CO¹³⁺ at a bond length of 0.3: a two-sided bound from Temple's inequality, and the terms that raise the lower bound

An electron moves around two fixed nuclei on the z axis: A, of charge 8, at z = −0.15, and B, of charge 6, at z = 0.15. Its distances are a from A and b from B. E is the ground-state energy. In atomic units, without the constant Coulomb energy between A and B,
  H = −∇²/2 + V, with V = −8/a − 6/b.
The task is to bound E from both sides, without a basis set. Proved bounds are rounded outwards at each step, starting from unrounded values. The window and the final percentages come from the printed energies, and a number after “at most” is rounded up.

The configurations are |a − b| ≤ 0.3 ≤ a + b. Let c = (a² + b² − 0.09)/(2ab), the cosine of the angle between the directions to A and B. The lowest state is unique and has no nodes, so it is a function of a and b. With Δ = ∇²,
  |∇a|² = 1, |∇b|² = 1, ∇a·∇b = c, Δa = 2/a, Δb = 2/b.

Let E₁ be the next level among states of this form, or the start of their continuum if there is none. On these states (H − E)(H − E₁) ≥ 0, as no level lies between. For a trial state with mean ⟨H⟩ < E₁ and variance σ² = ⟨H²⟩ − ⟨H⟩², that gives
  ⟨H⟩ − σ²/(E₁ − ⟨H⟩) ≤ E ≤ ⟨H⟩ (Temple's inequality).
E₁ may be replaced by a proved lower bound that is still above ⟨H⟩, but not by a variational estimate, which is too high. So first bound E₁ from below.

Give the nuclei shares κ₁ and κ₂ of the kinetic energy, with κ₁ + κ₂ = 1. The two parts are hydrogen-like, with levels −32/(κ₁n²) and −18/(κ₂n²) for n ≥ 1. At the best split, these add up to −(8/n₁ + 6/n₂)²/2. By Weyl's inequality, n₁ = n₂ = 1 bounds the lowest level, and n₁ = 2, n₂ = 1 the second. This proves E₁ ≥ −50.

That argument ignores how much the two nuclei's lowest orbitals overlap. The Birman–Schwinger principle uses it. Let T = (k² − ∇²)/2. The eigenvalues of T⁻¹(1/a) are 1/(kn) for n ≥ 1, and the largest belongs to the Sturmian exp(−ka). So in the inner product ⟨f|T|g⟩,
  kT⁻¹(8/a + 6/b) ≤ 7 + (8Π₁ + 6Π₂)/2,
where Π₁ and Π₂ project on the two nuclei's Sturmians. Their overlap is O = (1 + w) exp(−w), with w = 0.3k, so the second largest eigenvalue of 8Π₁ + 6Π₂ is Λ = 7 − √(1 + 48O²). At most one level lies below −k²/2 if 7 + Λ/2 ≤ k. Iterate, working from unrounded values and rounding k up:
  k | O | Λ | 7 + Λ/2
  10 | 0.1991 | 5.2960 | 9.6480
  9.65 | 0.2154 | 5.2037 | 9.6018
  9.61 | 0.2173 | 5.1925 | 9.5963
  9.6 | 0.2178 | 5.1897 | 9.5949
The condition holds at k = 9.6, which proves E₁ ≥ −46.1.

The better of these is E₁ ≥ −46.1. Now take ψ = P exp(−S). For any function g,
  H(g exp(−S)) = (Wg + ∇S·∇g − Δg/2) exp(−S), with W = V + ΔS/2 − |∇S|²/2.
The variance is the mean square of Hψ/ψ − ⟨H⟩, the deviation of the local energy. Each round shows how much of it lies in a few regions, but chooses its term by scanning a fixed list of 16 terms for P and 3 for S, with S limited to three terms in all. A constant in a denominator is tried at two values, and the better is used. Terms are ranked by the lower bound that they give. The best term, one of the next four, the one with the lowest ⟨H⟩ and a few drawn at random are shortlisted and optimized more thoroughly, and the best of them is kept. A large variational calculation, which is no part of the proof, is done first to set the regions and the constants, to measure gains and to judge when to stop.
The tables below are only computed. Those of the shortlists use unrounded values, and leave out near-ties with the best. For each state that is kept, P is optimized again after S is rounded, and ⟨H⟩ and σ² are enclosed by quadrature with rigorous error bounds.

Start with S = 8a + 1.2b and P = 1. The local energy is
  W = −4.8/b − 32.72 − 9.6c,
so its mean and variance follow from those of its terms, which are shown rounded:
  term | mean | covariances with the terms so far
  1/b | 3.5865 | 4.126
  c | 0.29832 | −0.546, 0.2747
Then ⟨H⟩ ≈ −52.799 and σ² ≤ 70.1. Temple's correction is at most 70.1/6.69 ≤ 10.5, which proves −63.3 ≤ E ≤ −52.79.

Round 1. Of four regions, which may overlap, those with the most variance are:
  region | probability | share of σ² | mean deviation there
  a < 0.06 | 8% | 3% | 3.4
  b < 0.12 | 2% | 80% | −37
  c < −0.6 | 8% | 22% | 1
With S = αa + βb, some shortlisted terms for P have these values of ∇S·∇g − Δg/2:
  g = 1/(0.2 + b)³: 3/(b(0.2 + b)⁴) − 3β/(0.2 + b)⁴ − 3αc/(0.2 + b)⁴ − 6/(0.2 + b)⁵
  g = a²: −3 + 2αa + 2βac
With all the parameters optimized again for each shortlisted term:
  term | its coefficient | ⟨H⟩ | σ² | lower bound
  1/(0.2 + b)³ in P | 0.0060 | −53.073 | 39.6 | −58.75
  a² in P | no gain (meaning under about 1% of what is left to gain)
  (a − b)³ in S | 1.2 | −52.981 | 68.5 | −62.94
  (a − b)² in S | −4.0 | −54.204 | 5.52 | −54.88
Keep (a − b)² in S. Rounded, S = 5.85a + 3.5b − 3.96(a − b)² and P = 1.
Then ⟨H⟩ ≈ −54.2048 and σ² ≤ 5.56. Temple's correction is at most 5.56/8.10 ≤ 0.687, which proves −54.892 ≤ E ≤ −54.204.

Round 2. Of four regions, which may overlap, those with the most variance are:
  region | probability | share of σ² | mean deviation there
  a < 0.06 | 6% | 22% | −2.3
  b < 0.12 | 9% | 16% | 0.8
  c < −0.6 | 9% | 23% | 1.3
With S = αa + βb + γ(a − b)², some shortlisted terms for P have these values of ∇S·∇g − Δg/2:
  g = (a − b)⁶: −6(a − b)⁵/a + 6(a − b)⁵/b + 30(a − b)⁴(c − 1) + 6α(1 − c)(a − b)⁵ + 6β(a − b)⁵(c − 1) + 24γ(1 − c)(a − b)⁶
  g = 1/(1 + a + b): 1/(a(1 + a + b)²) + 1/(b(1 + a + b)²) − α(1 + c)/(1 + a + b)² − β(1 + c)/(1 + a + b)² − 2(1 + c)/(1 + a + b)³
  g = 1/(0.1 + a): 1/(a(0.1 + a)²) − α/(0.1 + a)² + 2γ(a − b)(c − 1)/(0.1 + a)² − βc/(0.1 + a)² − 1/(0.1 + a)³
  g = (a − b)³: −3(a − b)²/a + 3(a − b)²/b + 6(a − b)(c − 1) + 3α(1 − c)(a − b)² + 3β(a − b)²(c − 1) + 12γ(1 − c)(a − b)³
  g = (a + b)³: −3(a + b)²/a − 3(a + b)²/b − 6(1 + c)(a + b) + 3α(1 + c)(a + b)² + 3β(1 + c)(a + b)²
With all the parameters optimized again for each shortlisted term:
  term | its coefficient | ⟨H⟩ | σ² | lower bound
  (a − b)⁶ in P | −27 | −54.2166 | 4.11 | −54.723
  1/(1 + a + b) in P | −0.52 | −54.2207 | 4.44 | −54.767
  1/(0.1 + a) in P | −0.0064 | −54.2494 | 3.56 | −54.686
  (a − b)³ in P | 2.2 | −54.2554 | 1.37 | −54.423
  (a + b)³ in P | −0.12 | −54.2160 | 4.84 | −54.812
Keep (a − b)³ in P. Rounded, S = 6.23a + 3.16b − 4.1(a − b)² and P = 1 + 2.2(a − b)³.
Then ⟨H⟩ ≈ −54.2556 and σ² ≤ 1.37. Temple's correction is at most 1.37/8.15 ≤ 0.169, which proves −54.425 ≤ E ≤ −54.255.

Round 3. Of four regions, which may overlap, those with the most variance are:
  region | probability | share of σ² | mean deviation there
  b < 0.12 | 8% | 21% | −1.2
  a > 0.4 | 6% | 19% | 1.7
  c < −0.6 | 9% | 14% | 1.1
With S = αa + βb + γ(a − b)², some shortlisted terms for P have these values of ∇S·∇g − Δg/2:
  g = ab: −a/b − b/a − c + αb + βa + 2γa(a − b)(c − 1) + 2γb(1 − c)(a − b) + αac + βbc
  g = b²: −3 + 2βb + 4γb(a − b)(c − 1) + 2αbc
With all the parameters optimized again for each shortlisted term:
  term | its coefficient | ⟨H⟩ | σ² | lower bound
  ab in P | −0.86 | −54.2693 | 0.449 | −54.324
  1/(1 + a + b) in P | −0.50 | −54.2701 | 0.299 | −54.307
  (a + b)³ in P | −0.12 | −54.2675 | 0.650 | −54.347
  b² in P | −0.45 | −54.2601 | 0.966 | −54.378
Keep 1/(1 + a + b) in P. Rounded, S = 6.65a + 3.55b − 4.13(a − b)² and P = 1 + 1.34(a − b)³ − 0.5/(1 + a + b).
Then ⟨H⟩ ≈ −54.27006 and σ² ≤ 0.300. Temple's correction is at most 0.300/8.17 ≤ 0.0368, which proves −54.3069 ≤ E ≤ −54.2700.

Round 4. Of four regions, which may overlap, those with the most variance are:
  region | probability | share of σ² | mean deviation there
  a < 0.06 | 6% | 2% | −0.02
  b < 0.12 | 8% | 60% | −1.0
  c < −0.6 | 9% | 24% | 0.19
With S = αa + βb + γ(a − b)², some shortlisted terms for P have these values of ∇S·∇g − Δg/2:
  g = b: −1/b + β + 2γ(a − b)(c − 1) + αc
  g = 1/(0.2 + b)³: 3/(b(0.2 + b)⁴) − 3β/(0.2 + b)⁴ + 6γ(1 − c)(a − b)/(0.2 + b)⁴ − 3αc/(0.2 + b)⁴ − 6/(0.2 + b)⁵
  g = a: −1/a + α + 2γ(1 − c)(a − b) + βc
  g = 1/(0.2 + b)²: 2/(b(0.2 + b)³) − 2β/(0.2 + b)³ + 4γ(1 − c)(a − b)/(0.2 + b)³ − 2αc/(0.2 + b)³ − 3/(0.2 + b)⁴
  g = 1/(0.2 + b): 1/(b(0.2 + b)²) − β/(0.2 + b)² + 2γ(1 − c)(a − b)/(0.2 + b)² − αc/(0.2 + b)² − 1/(0.2 + b)³
With all the parameters optimized again for each shortlisted term:
  term | its coefficient | ⟨H⟩ | σ² | lower bound
  b in P | −0.50 | −54.27162 | 0.169 | −54.2923
  1/(0.2 + b)³ in P | −0.000088 | −54.27170 | 0.225 | −54.2992
  a in P | 0.087 | −54.26952 | 0.297 | −54.3059
  1/(0.2 + b)² in P | −0.00057 | −54.27163 | 0.242 | −54.3012
  1/(0.2 + b) in P | −0.0044 | −54.27141 | 0.264 | −54.3037
Keep b in P, although 1/(0.2 + b)³ in P gives a lower ⟨H⟩. Rounded, S = 6.67a + 2.7b − 4.37(a − b)² and P = 1 + 1.04(a − b)³ − 0.493/(1 + a + b) − 0.52b.
Then ⟨H⟩ ≈ −54.27154 and σ² ≤ 0.173. Temple's correction is at most 0.173/8.17 ≤ 0.0212, which proves −54.2928 ≤ E ≤ −54.2715.

Round 5. Of four regions, which may overlap, those with the most variance are:
  region | probability | share of σ² | mean deviation there
  b < 0.12 | 8% | 52% | −0.5
  a > 0.4 | 5% | 6% | within ±0.005
  c < −0.6 | 9% | 23% | 0.24
With all the parameters optimized again for each shortlisted term:
  term | its coefficient | ⟨H⟩ | σ² | lower bound
  ab in P | 0.094 | −54.27175 | 0.163 | −54.2917
  1/(0.2 + b)³ in P | −0.000071 | −54.27208 | 0.129 | −54.2879
  (a − b)⁶ in P | −1.5 | −54.27186 | 0.157 | −54.2910
Keep 1/(0.2 + b)³ in P. Rounded, S = 6.65a + 2.9b − 4.4(a − b)² and P = 1 + 1.16(a − b)³ − 0.49/(1 + a + b) − 0.43b − 0.00008/(0.2 + b)³.
Then ⟨H⟩ ≈ −54.27212 and σ² ≤ 0.131. Temple's correction is at most 0.131/8.17 ≤ 0.0161, which proves −54.2883 ≤ E ≤ −54.2721.
Only five rounds were planned, so stop here.

The window is 0.016 wide, at most 3.0×10⁻⁴ of the binding energy below the continuum at 0. The large variational calculation gives E ≈ −54.2725 and E₁ ≤ −32.1 (computed). So 98% of the window lies below E, and a better bound on E₁ could cut Temple's correction by at most 64%.